Valence bonds for a Heisenberg magnet on a graph of five sites and six bonds

Site i has spin sᵢ and spin vector Sᵢ (ħ = 1). Enclose the lowest level E₀ of total spin 1/2, for
  (a) H = 4S₁·S₂ + S₁·S₃ + S₂·S₃ + 4S₂·S₄ + S₃·S₄ + 2S₃·S₅, with all spins 1/2
  (b) H = 2S₁·S₂ + S₁·S₃ + 2S₂·S₃ + 2S₂·S₄ + S₃·S₄ + 2S₃·S₅, with all spins 1/2
  (c) H = S₁·S₂ + S₁·S₃ + 3S₂·S₃ + S₂·S₄ + S₃·S₄ + 2S₃·S₅, with all spins 1/2

Bounds, including those on percentages, are rounded outwards (lower ones down, upper ones up). Percentages come from the rounded numbers as printed.

(a) Let (i j) be the singlet ↑ᵢ↓ⱼ − ↓ᵢ↑ⱼ, and let the unpaired spin point up. A basis is a = (1 2)(3 4), b = (2 3)(4 5), c = (1 2)(4 5), d = (1 4)(2 3), e = (2 5)(3 4). The operator Tᵢⱼ = ½ − 2Sᵢ·Sⱼ is 1 minus the swap, and crossed bonds reduce by (1 3)(2 4) = (1 2)(3 4) + (1 4)(2 3) and (1 3)↑₂ = (1 2)↑₃ + (2 3)↑₁. It turns a, b, c, d, e into
  T₁₂: 2a, −c, 2c, −a, −a
  T₁₃: a + d, b + c, b + c, a + d, −a − b − c − d
  T₂₃: −d, 2b, −b, 2d, −b
  T₂₄: a + d, b + e, −a − b − d − e, a + d, b + e
  T₃₄: 2a, −e, −a, −a, 2e
  T₃₅: a + c, b + e, a + c, −a − b − c − e, b + e
Here H = 13/4 + K/2 with K = −4T₁₂ − T₁₃ − T₂₃ − 4T₂₄ − T₃₄ − 2T₃₅, and
  Ka = −17a − 2c − 4d
  Kb = −9b + 3c − 5e
  Kc = 3a + 4b − 11c + 4d + 4e
  Kd = 2a + 2b + 2c − 7d + 2e
  Ke = 5a − 4b + c + d − 8e

The characteristic polynomial is x⁵ + 52x⁴ + 1018x³ + 9304x² + 39433x + 61732 = (x + 4)(x² + 16x + 61)(x² + 32x + 253). The factor x² + 32x + 253 first vanishes at −16 − √3 ≈ −17.73 and x² + 16x + 61 first vanishes at −8 − √3 ≈ −9.73. The lowest root is −16 − √3 ≈ −17.7321. Hence E₀ = −19/4 − √3/2 ≈ −5.6160. The best single pairing, (2 4)(3 5), has −9/2, so resonance supplies about 20% of E₀.

(b) Here H = 5/2 + K/2 with K = −2T₁₂ − T₁₃ − 2T₂₃ − 2T₂₄ − T₃₄ − 2T₃₅, and
  Ka = −11a − 2c − d
  Kb = −9b + c − 3e
  Kc = a + 3b − 7c + 2d + 2e
  Kd = 2a + 2b + 2c − 7d + 2e
  Ke = 3a − b + c + d − 6e

The characteristic polynomial is x⁵ + 40x⁴ + 622x³ + 4696x² + 17201x + 24480 = (x + 5)(x + 9)(x³ + 26x² + 213x + 544). At x = −12.18 − u, x³ + 26x² + 213x + 544 is −(u³ + 10.54u² + 24.6972u + 0.109…), which has no zero for u ≥ 0, and at x = −12.17 it has the other sign, about 0.14. The factor x + 9 vanishes at −9 and x + 5 vanishes at −5. So the lowest root lies between −12.18 and −12.17. Hence −3.59 ≤ E₀ ≤ −3.585. The best single pairing, (2 4)(3 5), has −3, so resonance supplies between 16% and 17% of E₀.

(c) Here H = 9/4 + K/2 with K = −T₁₂ − T₁₃ − 3T₂₃ − T₂₄ − T₃₄ − 2T₃₅, and
  Ka = −8a − 2c + d
  Kb = −10b − 2e
  Kc = 3b − 5c + d + e
  Kd = 2a + 2b + 2c − 8d + 2e
  Ke = 2a + b + c + d − 5e

The characteristic polynomial is x⁵ + 36x⁴ + 504x³ + 3424x² + 11284x + 14448 = (x² + 14x + 42)(x³ + 22x² + 154x + 344). At x = −10.25 − u, x³ + 22x² + 154x + 344 is −(u³ + 8.75u² + 18.1875u + 0.0156…), and at x = −10.24 it is about 0.17. The factor x² + 14x + 42 first vanishes at −7 − √7 ≈ −9.65. So the lowest root lies between −10.25 and −10.24. Hence −2.875 ≤ E₀ ≤ −2.87. The best single pairing, (1 2)(3 5), has −9/4, so resonance supplies between 21% and 22% of E₀.